A lower bound worked in full for the 1-borylvinyl radical (H₂BCCH₂) with C1–H1 at 1.3 Å, (3e, 3o)

The model geometry is C2, with these bond lengths in Å: C1–C2 1.30; B–C2 1.49; C1–H1, C1–H2 1.09; B–H3, B–H4 1.20. Angles: C1–C2–B 180°, H1–C1–C2 122°, H3–B–C2 120°. Dihedrals: H1–C1–B–H3 −81°, H2–C1–B–H3 99°. From there C1–H1 is set to 1.3 Å, the pieces moving rigidly. H is the Coulomb Hamiltonian of 3 electrons in the 3 natural orbitals of a doublet CASSCF/cc-pVDZ solution, with 9 inner orbitals kept full.

Orbitals (main atomic weights):
1: σ(C1–H1); C1 2p 43%, H1 1s 42%
2: π(B–C2); C2 2p 68%, B 2p 23%
3: σ*(C1–H1); H1 1s 51%, C1 2p 30%

With E_pq = Σ_σ a†_pσ a_qσ, and leaving out the constant energy of the nuclei and inner orbitals, H = Σ h_pq E_pq + ½ Σ (pq|rs)(E_pq E_rs − δ_qr E_ps). The integrals below, rounded to whole millihartrees (mEh), define this finite model, whose lower bounds say nothing about the continuum. Those not related to them by permutation symmetry are zero.
h₁₁ = −1451, h₂₂ = −887, h₃₃ = −804, h₁₂ = 15, h₁₃ = −55, h₂₃ = −60
(11|11) = 598, (22|22) = 439, (33|33) = 648, (11|22) = 268, (11|33) = 600, (22|33) = 264
(12|12) = 25, (13|13) = 160, (23|23) = 19
(11|12) = −56, (11|13) = 18, (11|23) = 45, (12|13) = 25, (12|22) = 42, (12|23) = −17, (12|33) = −60, (13|22) = 27, (13|23) = −32, (13|33) = 7, (22|23) = −29, (23|33) = 53

Enclose its lowest doublet energy E by a trial state and a certificate short enough to check.

Energy bounds are rounded outwards (lower ones down, upper ones up), and floors on eigenvalues and the certificate's constant are rounded down. Gaps come from the printed energies.

The determinant Φ with occupations |210⟩ has E₀ = 2h₁₁ + h₂₂ + (11|11) + 2(11|22) − (12|12) = −2680. These orthogonal functions have its spin:
E₃₁²Φ/2, with coupling to Φ (13|13) = 160, lies −2h₁₁ + 2h₃₃ − (11|11) + (33|33) − 2(11|22) + 2(22|33) + (12|12) − (23|23) = 1342 above it
E₃₁E₃₂Φ, with coupling to Φ (13|23) = −32, lies −h₁₁ − h₂₂ + 2h₃₃ − (11|11) + (33|33) − 2(11|22) + 2(11|33) + (12|12) − (13|13) = 1309 above it
E₂₁E₃₁Φ, with coupling to Φ (12|13) = 25
E₂₁E₃₂Φ, with squared norm 2 and coupling to Φ −h₁₃ − (11|13) + 2(12|23) − (13|22) = −24
On Φ and these, H − E₀ has the lower triangle [0; 160, 1342; −32, 73, 1309; 25, −36, 17, 1050; −24, 38, 63, −26, 1211]. The coefficients 1, −0.12, 0.03, −0.03, 0.02 give E ≤ −2680 − 21.7387/1.017 ≤ −2701.37. Full CI, which is numerically exact, gives E ≤ −2701.660, so the correlation energy E₀ − E is 21.660 mEh.

On 3 electrons, H is a sum over pairs of K = (h + h′)/2 + v, where h and h′ act on the pair's two electrons and v is their repulsion. A doublet has on average 1.5 singlet and 1.5 triplet pairs. Each costs at least K's lowest eigenvalue for its spin (the D condition). The normalized pair 11 has 2×(−1451)/2 + 598 = −853.0, and 12 has (−1451 − 887)/2 + 268 ± 25. Here are K's blocks, as rounded lower triangles, each with a floor on its eigenvalues that was proved by exact elimination.
Singlet 11, 12, 13, 22, 23, 33: [−853.0; −68.6, −876.0; −13.4, 40.0, −367.5; 25.0, 70.0, −24.0, −448.0; 35.4, −17.5, −84.5, −83.4, −562.5; 160.0, −45.3, −29.0, 19.0, 32.5, −156.0] ≥ −952.5
Triplet 12, 13, 23: [−926.0; −10.0, −687.5; −16.5, −20.5, −600.5] ≥ −927.4
So E ≥ −1.5×952.5 − 1.5×927.4 ≥ −2819.9, a gap of 546% of the correlation energy.

Holes give the Q condition. The full shell has the Fock elements F₁₁ = −1451 + 598 + 2×268 − 25 + 2×600 − 160 = 698, F₂₂ = −887 + 439 + 2×268 − 25 + 2×264 − 19 = 572, F₃₃ = −804 + 648 + 2×600 − 160 + 2×264 − 19 = 1393, F₁₂ = −87, F₁₃ = 41 and F₂₃ = 29, and the energy tr(h + F) = −479. Its 3 holes have −F for h and the same repulsion, and form 1.5 singlet and 1.5 triplet pairs.
Singlet 11, 12, 13, 22, 23, 33: [−100.0; −17.7, −342.0; −3.5, 55.5, −285.5; 25.0, 120.9, −24.0, −133.0; 35.4, −10.5, −48.5, −61.5, −699.5; 160.0, −45.3, −19.1, 19.0, 54.4, −745.0] ≥ −808.6
Triplet 12, 13, 23: [−392.0; 5.5, −605.5; −23.5, 15.5, −737.5] ≥ −741.0
So E ≥ −479 − 1.5×808.6 − 1.5×741.0 = −2803.4, a gap of 470%.

Subtracting squares first does better. Let γ_pq = ⟨E_pq⟩ and Γ_pq,rs = Σ_στ ⟨a†_pσ a†_qτ a_sτ a_rσ⟩ = Γ_qp,sr = Γ_rs,pq in a real state, so that ⟨H⟩ = Σ h_pq γ_pq + ½ Σ (pr|qs) Γ_pq,rs. ‖B‖² is ⟨B†B⟩ summed over any spin components, P†_pq = a†_p↑a†_q↓ + a†_q↑a†_p↓ (one term if p = q), and σ_pq = a†_p σ a_q with Pauli's matrices.
s₁ = ‖P†₁₁ − 0.3P†₁₂ + 0.13P†₃₃ + 0.07P†₂₃‖² = 1.2067 − 1.09γ₁₁ − 0.0949γ₂₂ − 0.0218γ₃₃ + 0.6γ₁₂ + 0.042γ₁₃ − 0.0182γ₂₃ + 0.5Γ₁₁,₁₁ + 0.09Γ₁₂,₁₂ + 0.09Γ₁₂,₂₁ + 0.0049Γ₂₃,₂₃ + 0.0049Γ₂₃,₃₂ + 0.00845Γ₃₃,₃₃ − 0.6Γ₁₁,₁₂ + 0.14Γ₁₁,₂₃ + 0.13Γ₁₁,₃₃ − 0.042Γ₁₂,₂₃ − 0.042Γ₁₂,₃₂ − 0.078Γ₁₂,₃₃ + 0.0182Γ₂₃,₃₃
s₂ = ‖P†₁₃ + 0.14P†₁₂‖² = 2.0392 − 1.0196γ₁₁ − 0.0196γ₂₂ − γ₃₃ − 0.28γ₂₃ + 0.0196Γ₁₂,₁₂ + 0.0196Γ₁₂,₂₁ + Γ₁₃,₁₃ + Γ₁₃,₃₁ + 0.28Γ₁₂,₁₃ + 0.28Γ₁₂,₃₁
s₃ = ‖P†₁₃ − 0.87P†₂₂ − 0.28P†₁₁ − 0.04P†₃₃‖² = 2.8369 − 1.0784γ₁₁ − 0.7569γ₂₂ − 1.0016γ₃₃ + 0.64γ₁₃ + 0.0392Γ₁₁,₁₁ + Γ₁₃,₁₃ + Γ₁₃,₃₁ + 0.37845Γ₂₂,₂₂ + 0.0008Γ₃₃,₃₃ − 0.56Γ₁₁,₁₃ + 0.2436Γ₁₁,₂₂ + 0.0112Γ₁₁,₃₃ − 1.74Γ₁₃,₂₂ − 0.08Γ₁₃,₃₃ + 0.0348Γ₂₂,₃₃
s₄ = ‖σ₁₃ − 0.12σ₃₁ + 0.05σ₂₂ + 0.03σ₃₂‖² = 0.0432γ₁₁ + 0.0102γ₂₂ + 3γ₃₃ − 0.0216γ₁₂ − 2.0288Γ₁₃,₁₃ − 1.0144Γ₁₃,₃₁ − 0.0075Γ₂₂,₂₂ − 0.0018Γ₂₃,₂₃ − 0.0009Γ₂₃,₃₂ + 0.72Γ₁₁,₃₃ − 0.176Γ₁₂,₂₃ − 0.088Γ₁₂,₃₂ − 0.18Γ₁₂,₃₃ + 0.0144Γ₁₃,₂₃ + 0.0072Γ₁₃,₃₂ − 0.009Γ₂₂,₂₃
s₅ = ‖P†₁₃ + 0.93P†₁₁ + 0.84P†₂₂ + 0.11P†₃₃‖² = 3.5826 − 1.8649γ₁₁ − 0.7056γ₂₂ − 1.0121γ₃₃ − 2.08γ₁₃ + 0.43245Γ₁₁,₁₁ + Γ₁₃,₁₃ + Γ₁₃,₃₁ + 0.3528Γ₂₂,₂₂ + 0.00605Γ₃₃,₃₃ + 1.86Γ₁₁,₁₃ + 0.7812Γ₁₁,₂₂ + 0.1023Γ₁₁,₃₃ + 1.68Γ₁₃,₂₂ + 0.22Γ₁₃,₃₃ + 0.0924Γ₂₂,₃₃

In ⟨H⟩ − 309.6s₁ − 148.3s₂ − 64.6s₃ − 89.3s₄ − 2s₅, these coefficients change:
constant: −1.2067×309.6 − 2.0392×148.3 − 2.8369×64.6 − 3.5826×2 ≥ −866.44
γ₁₁: −1451 + 1.09×309.6 + 1.0196×148.3 + 1.0784×64.6 − 0.0432×89.3 + 1.8649×2 ≈ −892.79
γ₂₂: −887 + 0.0949×309.6 + 0.0196×148.3 + 0.7569×64.6 − 0.0102×89.3 + 0.7056×2 ≈ −805.32
γ₃₃: −804 + 0.0218×309.6 + 148.3 + 1.0016×64.6 − 3×89.3 + 1.0121×2 ≈ −850.12
γ₁₂: 30 − 0.6×309.6 + 0.0216×89.3 ≈ −153.83
γ₁₃: −110 − 0.042×309.6 − 0.64×64.6 + 2.08×2 ≈ −160.19
γ₂₃: −120 + 0.0182×309.6 + 0.28×148.3 ≈ −72.84
Γ₁₁,₁₁: 299 − 0.5×309.6 − 0.0392×64.6 − 0.43245×2 ≈ 140.8
Γ₁₂,₁₂: 268 − 0.09×309.6 − 0.0196×148.3 ≈ 237.23
Γ₁₂,₂₁: 25 − 0.09×309.6 − 0.0196×148.3 ≈ −5.77
Γ₁₃,₁₃: 600 − 148.3 − 64.6 + 2.0288×89.3 − 2 ≈ 566.27
Γ₁₃,₃₁: 160 − 148.3 − 64.6 + 1.0144×89.3 − 2 ≈ 35.69
Γ₂₂,₂₂: 219.5 − 0.37845×64.6 + 0.0075×89.3 − 0.3528×2 ≈ 195.02
Γ₂₃,₂₃: 264 − 0.0049×309.6 + 0.0018×89.3 ≈ 262.64
Γ₂₃,₃₂: 19 − 0.0049×309.6 + 0.0009×89.3 ≈ 17.56
Γ₃₃,₃₃: 324 − 0.00845×309.6 − 0.0008×64.6 − 0.00605×2 ≈ 321.32
Γ₁₁,₁₂: −112 + 0.6×309.6 = 73.76
Γ₁₁,₁₃: 36 + 0.56×64.6 − 1.86×2 ≈ 68.46
Γ₁₁,₂₂: 25 − 0.2436×64.6 − 0.7812×2 ≈ 7.7
Γ₁₁,₂₃: 50 − 0.14×309.6 ≈ 6.66
Γ₁₁,₃₃: 160 − 0.13×309.6 − 0.0112×64.6 − 0.72×89.3 − 0.1023×2 ≈ 54.53
Γ₁₂,₁₃: 90 − 0.28×148.3 ≈ 48.48
Γ₁₂,₂₃: −34 + 0.042×309.6 + 0.176×89.3 = −5.28
Γ₁₂,₃₁: 50 − 0.28×148.3 ≈ 8.48
Γ₁₂,₃₂: 54 + 0.042×309.6 + 0.088×89.3 ≈ 74.86
Γ₁₂,₃₃: −64 + 0.078×309.6 + 0.18×89.3 ≈ −23.78
Γ₁₃,₂₂: −34 + 1.74×64.6 − 1.68×2 ≈ 75.04
Γ₁₃,₂₃: −120 − 0.0144×89.3 ≈ −121.29
Γ₁₃,₃₂: −64 − 0.0072×89.3 ≈ −64.64
Γ₁₃,₃₃: 14 + 0.08×64.6 − 0.22×2 ≈ 18.73
Γ₂₂,₂₃: −58 + 0.009×89.3 ≈ −57.2
Γ₂₂,₃₃: 19 − 0.0348×64.6 − 0.0924×2 ≈ 16.57
Γ₂₃,₃₃: 106 − 0.0182×309.6 ≈ 100.37
Sharing each, unrounded, among its equal moments gives new integrals, and a new K.
Singlet 11, 12, 13, 22, 23, 33: [−611.19; −2.23, −617.60; −8.23, 10.27, −269.50; 7.70, 5.01, 53.06, −415.28; 4.71, −5.26, −131.42, −66.20, −547.51; 54.53, −16.81, −43.39, 16.57, 45.22, −207.48] ≥ −618.69
Triplet 12, 13, 23: [−606.05; 1.79, −340.87; −0.02, −66.78, −582.64] ≥ −606.10
So E ≥ −866.44 − 1.5×618.69 − 1.5×606.10 ≥ −2703.63, a gap of 9.1%, and with the short trial state −2703.63 ≤ E ≤ −2701.37.

What each square buys, with the weights optimized afresh each time:
square | E ≥ with those up to it | E ≥ with all but it
s₁ | −2755.6 | −2806.8
s₂ | −2712.4 | −2737.5
s₃ | −2709.3 | −2709.9
s₄ | −2703.8 | −2709.1
s₅ | −2703.6 | −2703.8

A semidefinite program over all squares of aa, a†a† and a†a (DQG) certifies −2701.768 (a gap of 0.50%, in 0.04 s). Adding T1 and T2′, the sums of two squares of cubic operators whose three-electron terms cancel, gives −2701.661 (exact but for rounding).